Bounds on the magnetization curve of the spin-1/2 Heisenberg antiferromagnet on a bond-depleted kagome lattice, J = (1, 1/4, 1/4, 1/3)

Spins 1/2 sit on an infinite kagome lattice with 1/3 of its bonds removed. Its 2D cell has six sites (A1, A2, B1, B2, C1, C2), and C2(0,1) is C2 shifted by (0,1) cells. Each cell's eight bonds form four symmetry classes:
class 1, J₁ = 1: A1–C2, A2–C1 (making dimers)
class 2, J₂ = 1/4: A1–C1, A2–C2(0,1) (making dimers)
class 3, J₃ = 1/4: A1–B2(−1,0), A2–B1 (making dimers)
class 4, J₄ = 1/3: B1–B2, B1–B2(0,1) (making chains)
H = Σ J Sᵢ·Sⱼ − h Σ Sᶻᵢ counts each bond once, with ħ = 1. Bound the ground-state energy per site e at every h ≥ 0, and the field h* at which all spins become polarized.

Decimal bounds and ranges are rounded outwards (lower ends down, upper ends up). Gaps and the trial energy's size come from the rounded bounds.

Let c₁, c₂, c₃, c₄ be the mean of ⟨S·S⟩ over each class, and m that of ⟨Sᶻ⟩, which by site letter is m = (1/3)m(A) + (1/3)m(B) + (1/3)m(C). Then e = (1/3)c₁ + (1/12)c₂ + (1/12)c₃ + (1/9)c₄ − hm. A piece with total spin T has Tᶻ ≤ T, so any rising line under its levels, plotted against T, is an operator inequality in Tᶻ. Averaged over the piece's symmetry copies, it holds for these means in any state. S₁, S₂, … are a piece's spins as listed, and a sum of spins shares its letter with its quantum number.

The bond A1–C2 has levels −3/4, 1/4 at T = 0, 1, so c₁ ≥ max[−3/4, m(A) + m(C) − 3/4].
The bond A1–C1 likewise gives c₂ ≥ max[−3/4, m(A) + m(C) − 3/4].
The bond A1–B2(−1,0) likewise gives c₃ ≥ max[−3/4, m(A) + m(B) − 3/4].
The bond B1–B2 likewise gives c₄ ≥ max[−3/4, 2m(B) − 3/4].
(a) On the three-arm star {A1, C1, C2, B2(−1,0)}, K = S₂+S₃+S₄ and T = S₁+K give S₁·K = (1/2)T(T+1) − (1/2)K(K+1) − 3/8. Its lowest level for each T is −3/4, −5/4, 3/4 at T = 0, 1, 2, and Tᶻ averages to m(A) + m(B) + 2m(C). So
  c₁ + c₂ + c₃ ≥ max[−5/4, 2m(A) + 2m(B) + 4m(C) − 13/4].
(b) On the two-arm star {B1, B2, B2(0,1)}, K = S₂+S₃ and T = S₁+K give S₁·K = (1/2)T(T+1) − (1/2)K(K+1) − 3/8. Its lowest level for each T is −1, 1/2 at T = 1/2, 3/2, and Tᶻ averages to 3m(B). So
  2c₄ ≥ max[−1, (9/2)m(B) − 7/4].
(c) The two-arm star {A1, C1, B2(−1,0)} has the levels of (b), and Tᶻ averages to m(A) + m(B) + m(C). So
  c₂ + c₃ ≥ max[−1, (3/2)m(A) + (3/2)m(B) + (3/2)m(C) − 7/4].

Minimizing e under these, with c₁ ≤ 1/4, c₂ ≤ 1/4, c₃ ≤ 1/4, c₄ ≤ 1/4, |m(A)| ≤ 1/2, |m(B)| ≤ 1/2 and |m(C)| ≤ 1/2, gives a broken line:
h | optimal c₁, c₂, c₃, c₄ | optimal m(A), m(B), m(C) | e ≥
0 to 2/3 | −3/4, 1/4, −3/4, −1/2 | −1/2, 1/8, 1/2 | −25/72 − (1/24)h
2/3 to 3/4 | −3/4, 1/4, −3/4, 1/4 | −1/2, 1/2, 1/2 | −19/72 − (1/6)h
3/4 to 11/8 | −11/20, −7/20, −7/20, 1/4 | −1/10, 1/2, 3/10 | −77/360 − (7/30)h
above 11/8 | 1/4, 1/4, 1/4, 1/4 | 1/2, 1/2, 1/2 | 11/72 − (1/2)h
As e is concave in h, and its slope is at least −1/2, only the corners need proof, each by a positive combination of the inequalities:
  h = 0: e = (1/4)c₁ + (1/12)(c₁ + c₂ + c₃) + (1/9)c₄ ≥ −3/16 − 5/48 − 1/18 = −25/72
  h = 2/3: e = (1/36)c₁ + (2/9)(c₁ − m(A) − m(C)) + (1/9)(c₄ − 2m(B)) + (1/12)(c₁ + c₂ + c₃) ≥ −1/48 − 1/6 − 1/12 − 5/48 = −3/8
  h = 3/4: e = (1/36)(−m(B)) + (1/4)(c₁ − m(A) − m(C)) + (1/9)(c₄ − 2m(B)) + (1/12)(c₁ + c₂ + c₃) ≥ −1/72 − 3/16 − 1/12 − 5/48 = −7/18
  h = 11/8: e = (1/9)(−m(B)) + (1/3)(c₁ − m(A) − m(C)) + (1/9)(c₄ − 2m(B)) + (1/24)(2c₂ + 2c₃ − 3m(A) − 3m(B) − 3m(C)) ≥ −1/18 − 1/4 − 1/12 − 7/48 = −77/144

Trial states give upper bounds. In the cone state the spins have azimuth 0° at A1, 0° at A2, 180° at B1, 0° at B2, 180° at C1, 180° at C2, advancing by 180° and 0° per cell along the axes, and one polar angle θ. So e ≤ −(11/72) sin²θ + (11/72) cos²θ − (1/2)h cos θ, which is least at cos θ = (9/11)h, up to 1.
State 1 has each class-1 bond at its lowest level with T = Tᶻ = 0, and the other spins up: c₁ = −3/4, c₂ = 0, c₃ = 0, c₄ = 1/4 and m = 1/6, so e ≤ −2/9 − (1/6)h.
State 2 has all spins up: c₁ = 1/4, c₂ = 1/4, c₃ = 1/4, c₄ = 1/4 and m = 1/2, so e ≤ 11/72 − (1/2)h.

The pieces are added one at a time below. Gaps are relative to 0.222, the size of the trial energy at h = 0. The last column is what the inequalities allow once e is at most the trial energy, before that is rounded.
h | e ≥ from bonds | with (a) | with (b) | with (c) | e ≤ | gap | m over its saturated value
0 | −0.459 | −0.375 | −0.348 | −0.348 | −0.222 (state 1) | 57% | ≤ 0.45
0.2 | −0.459 | −0.375 | −0.356 | −0.356 | −0.255 (state 1) | 45% | ≤ 0.48
0.4 | −0.459 | −0.375 | −0.364 | −0.364 | −0.288 (state 1) | 34% | ≤ 0.51
0.6 | −0.459 | −0.375 | −0.373 | −0.373 | −0.322 (state 1) | 23% | ≤ 0.55
0.8 | −0.481 | −0.402 | −0.402 | −0.401 | −0.355 (state 1) | 21% | 0.02 to 0.63
1 | −0.514 | −0.452 | −0.452 | −0.448 | −0.388 (state 1) | 27% | 0.08 to 0.78
1.2 | −0.548 | −0.502 | −0.502 | −0.494 | −0.447 (cone) | 21% | 0.27 to 1.00

Above h = 11/8 the lower bound equals the polarized state's energy, so h* ≤ 11/8. The cone is lower than that state up to h = 11/9. Small tilts εu, with u = 8, 8, −2, 2, −7, −7 on A1, A2, B1, B2, C1, C2 and reversed with each step along the first axis, do better. As Σ(uᵢ − uⱼ)² is 450, 450, 200 and 32 by class, they change a cell's energy by ε²/2 times hΣSᵢuᵢ² − ΣJSᵢSⱼ(uᵢ − uⱼ)² = 117h − 3739/24, which is negative for h < 3739/2808. So 1.331 ≤ h* ≤ 1.375.